The best order of 6 unequal inverse-square repellers in a linear harmonic trap

6 classical particles move on the x axis: 1 of kind A (charge q = 1, trap energy 0.5x²), 1 of kind B (charge q = 2, trap energy x²), 3 of kind C (charge q = 3, trap energy 1.5x²) and 1 of kind D (charge q = 4, trap energy 2x²). A pair at distance r adds qq′/r². Find the order in the ground state, and enclose its energy E₀.

Bounds, including the cost of other orders, are rounded outwards (lower ones down, upper ones up), and the closest rival's energy down and its slack up. Percentages come from the printed bounds.

Clusters first. Write each trap energy as kx²/2. The k total 16, so Lagrange's identity bounds the trap energy below by Σ_pairs kk′r²/32, and each pair can be minimized alone.
pair | number | energy | best r | minimum
AB | 1 | (1/16)r² + 2/r² | 2.378 | 0.7071
AC | 3 | (3/32)r² + 3/r² | 2.378 | 1.0607
AD | 1 | (1/8)r² + 4/r² | 2.378 | 1.4142
BC | 3 | (3/16)r² + 6/r² | 2.378 | 2.1213
BD | 1 | (1/4)r² + 8/r² | 2.378 | 2.8284
CC | 3 | (9/32)r² + 9/r² | 2.378 | 3.1820
CD | 3 | (3/8)r² + 12/r² | 2.378 | 4.2426
So E₀ ≥ 36.76. The sum of a triple's three such pair energies has the minimum (certified as below) ACB 4.479 (×3), ADB 5.578 (×1), ACC 6.131 (×3), ADC 7.607 (×3), BCC 8.952 (×3), BDC 10.859 (×3), CCC 11.691 (×1), CDC 14.031 (×3). Each pair lies in 4 triples, and dividing the total by 4 gives E₀ ≥ 43.36. The 15 clusters of 4, divided by 6, give 49.32. The 6 clusters of 5, divided by 4, give 54.55.

In a fixed order each pair energy is convex in x′ − x, so it lies above its tangent at trial positions, a constant force 2qq′/r³. The particles then decouple. With G the net force on one from the others, minimizing kx²/2 − Gx gives E ≥ E_trial − Σ (kx − G)²/(2k) for that whole order. Take ACCDCB at −3.51, −2.25, −0.94, 0.39, 1.77, 3.1. For each later particle, a row gives the distance, the pair energy and the force on that particle.
A₁ | 1.26, 1.8896, 2.999 | 2.57, 0.4542, 0.353 | 3.9, 0.263, 0.135 | 5.28, 0.1076, 0.041 | 6.61, 0.0458, 0.014
C₂ | 1.31, 5.2444, 8.007 | 2.64, 1.7218, 1.304 | 4.02, 0.5569, 0.277 | 5.35, 0.2096, 0.078
C₃ | 1.33, 6.7839, 10.201 | 2.71, 1.2255, 0.904 | 4.04, 0.3676, 0.182
D₄ | 1.38, 6.3012, 9.132 | 2.71, 1.0893, 0.804
C₅ | 1.33, 3.3919, 5.101
particle | G | kx | slack
A₁ | −3.542 | −3.51 | 0.000512
C₂ | −6.667 | −6.75 | 0.00115
C₃ | −2.927 | −2.82 | 0.00191
D₄ | 1.704 | 1.56 | 0.00259
C₅ | 5.253 | 5.31 | 0.000542
B₆ | 6.179 | 6.2 | 0.000110
The rows' pair energies sum to 2.7602 + 7.7327 + 8.377 + 7.3905 + 3.3919, and the trap adds 29.6928. The minimum for ACCDCB is therefore in [59.3382, 59.3452].

trial for ACCDCB | lower | upper | gap/E₀
equal spacing 1.3 from −3.45, matched to the equilibrium | 58.49 | 59.49 | 1.7%
equilibrium rounded to 0.1 | 58.82 | 59.39 | 0.96%
equilibrium rounded to 0.01 | 59.3382 | 59.3452 | 0.012%
equilibrium rounded to 0.001 | 59.34464 | 59.34479 | 0.00025%
Measured from the final upper bound, the cluster bounds leave 38%, 27%, 17% and 8.1%.

The closest rival, ACDCCB, taken at −3.48, −2.21, −0.79, 0.54, 1.8, 3.12, has the unbalanced forces −0.007, −0.047, 0.103, −0.158, 0.082, 0.037, so it can't go below its energy less its slack, 59.4353 − 0.0074 = 59.4279. Certifying all 60 orders (up to reflection) at their equilibria, in interval arithmetic, took 0.1 s. The table has the lowest 14 and the highest two.
rank | order | spacings | E, at least
1 | ACCDCB | 1.26, 1.31, 1.33, 1.38, 1.33 | 59.34477
2 | ACDCCB | 1.27, 1.42, 1.33, 1.26, 1.32 | 59.4349
3 | ACCCDB | 1.26, 1.30, 1.22, 1.35, 1.45 | 59.788
4 | ABCDCC | 1.11, 1.21, 1.34, 1.35, 1.39 | 59.797
5 | ABDCCC | 1.12, 1.32, 1.33, 1.24, 1.38 | 60.011
6 | ADCCCB | 1.39, 1.38, 1.22, 1.26, 1.32 | 60.080
7 | ABCCDC | 1.11, 1.21, 1.23, 1.33, 1.51 | 60.097
8 | ACCDBC | 1.26, 1.30, 1.33, 1.23, 1.23 | 60.221
9 | ACDCBC | 1.27, 1.42, 1.32, 1.12, 1.22 | 60.36
10 | ACBDCC | 1.25, 1.16, 1.20, 1.34, 1.38 | 60.37
11 | BACDCC | 0.97, 1.01, 1.33, 1.35, 1.38 | 60.58
12 | ACDBCC | 1.27, 1.41, 1.18, 1.10, 1.37 | 60.65
13 | ACBCDC | 1.25, 1.15, 1.10, 1.33, 1.50 | 60.72
14 | BADCCC | 0.98, 1.11, 1.32, 1.24, 1.38 | 60.74
59 | CCABCD | 1.35, 0.90, 0.78, 1.06, 1.41 | 64.17
60 | CCBACD | 1.35, 1.07, 0.78, 0.89, 1.40 | 64.20
The first equilibrium's energy is at most 59.34478. So 59.34477 ≤ E₀ ≤ 59.34478, and the ground state is ACCDCB. Any inequivalent order costs at least 0.090 more, about 0.15% of E₀.